Entropy of a four-state model with exclusions up to second neighbours on the square lattice

Each site of the infinite square lattice is in one of the states a, b, c, d. Nearest neighbours may not form the pair dd, and diagonal neighbours may not form the pairs ad or bc, in either order. All allowed configurations have weight 1. Bound κ = lim Z^(1/N), where Z sums these weights on a rectangle of N sites with free boundaries. The entropy per site is ln κ.

Bounds are rounded outwards (lower ones down, upper ones up). Gaps and percentages come from the printed numbers.

Let λₙ and μₙ be the growth factors of Z per row on an open strip and on a cylinder, with rows of n sites. Building Z column by column instead uses a matrix S that is symmetric, because the weights are mirror symmetric. Rayleigh's principle for S, with half of a strip as trial vector, gives κ^(n−m) ≥ λₙ/λₘ for odd m < n, and tr Sⁿ gives κⁿ ≤ μₙ for even n (Calkin–Wilf).

Each growth factor is the top eigenvalue of a transfer matrix T. Rows equivalent under spatial symmetry or exchanging b with c form one class. Entry (i, j) sums the weights of all rows of class j that can follow one of class i. Rows that are forbidden, or that nothing can follow, are left out.

Strip of 1, on a, b, d: T = [1 2 1; 1 2 1; 1 2 0] has the characteristic factor x² − 3x − 3, so λ₁ = (3 + √21)/2 ≈ 3.7913.
Strip of 2, on aa, ab, ad, bb, bc, bd: T = [1 4 0 2 2 0; 1 3 1 1 1 2; 0 2 1 2 2 2; 1 2 2 1 0 2; 1 2 2 0 1 2; 0 2 1 1 1 1] maps (38, 36, 35, 32, 32, 24) to (310, 293, 283, 260, 260, 195), so 283/35 ≤ λ₂ ≤ 310/38. Numerically, λ₂ ≈ 8.1266. Closing it changes nothing, so μ₂ = λ₂.
Cylinder of 3, on aaa, aab, aad, abb, abc, abd, bbb, bbc, bbd, bcd: T = [1 6 0 6 6 0 2 6 0 0; 1 4 0 3 2 0 1 1 0 0; 0 0 0 2 2 0 2 6 0 0; 1 3 1 3 0 2 1 0 1 0; 1 2 1 0 1 2 0 0 0 1; 0 0 0 1 1 2 1 1 1 1; 1 3 3 3 0 6 1 0 3 0; 1 1 3 0 0 2 0 0 0 0; 0 0 0 1 0 2 1 0 2 0; 0 0 0 0 1 2 0 0 0 0] maps (294, 153, 112, 143, 80, 58, 190, 78, 47, 17) to (3398, 1763, 1294, 1647, 925, 671, 2197, 899, 543, 196), so 1647/143 ≤ μ₃ ≤ 671/58. Numerically, μ₃ ≈ 11.540.

Each eigenvalue lies between a Rayleigh quotient and the largest ratio (Tv)ᵢ/vᵢ of a positive vector (Collatz–Wielandt), and what follows uses those enclosures unrounded, or the exact values. The table takes the best m, and gives the least gap so far in ln κ over the entropy, Δ ≈ 0.83 per site. The time at n = 5 includes finding μ₅.
n | m | κ ≥ | κ ≤ | gap/Δ | time
2 | 1 | 2.1434 | 2.8508 | 34% | <0.01 s
3 | 1 | 2.2106 | – | 31% | <0.01 s
4 | 3 | 2.2687 | 2.3732 | 5.4% | <0.01 s
5 | 3 | 2.2733 | – | 5.2% | 0.02 s
6 | 5 | 2.2775 | 2.3040 | 1.4% | 0.09 s
7 | 5 | 2.2783 | – | 1.4% | 0.08 s
8 | 7 | 2.2789 | 2.2873 | 0.44% | 2 s
9 | 7 | 2.2791 | – | 0.43% | 2 s

Parity matters here: μ₃^(1/3) = 2.260 is below κ.

Altogether 2.2791 ≤ κ ≤ 2.2873, so 0.8237 ≤ ln κ ≤ 0.8274. Averaging each interaction independently, like Pauling, gives κ ≈ 4 × (15/16)² × 9/16 = 1.9775, whose logarithm lies 17% of Δ below the lower bound.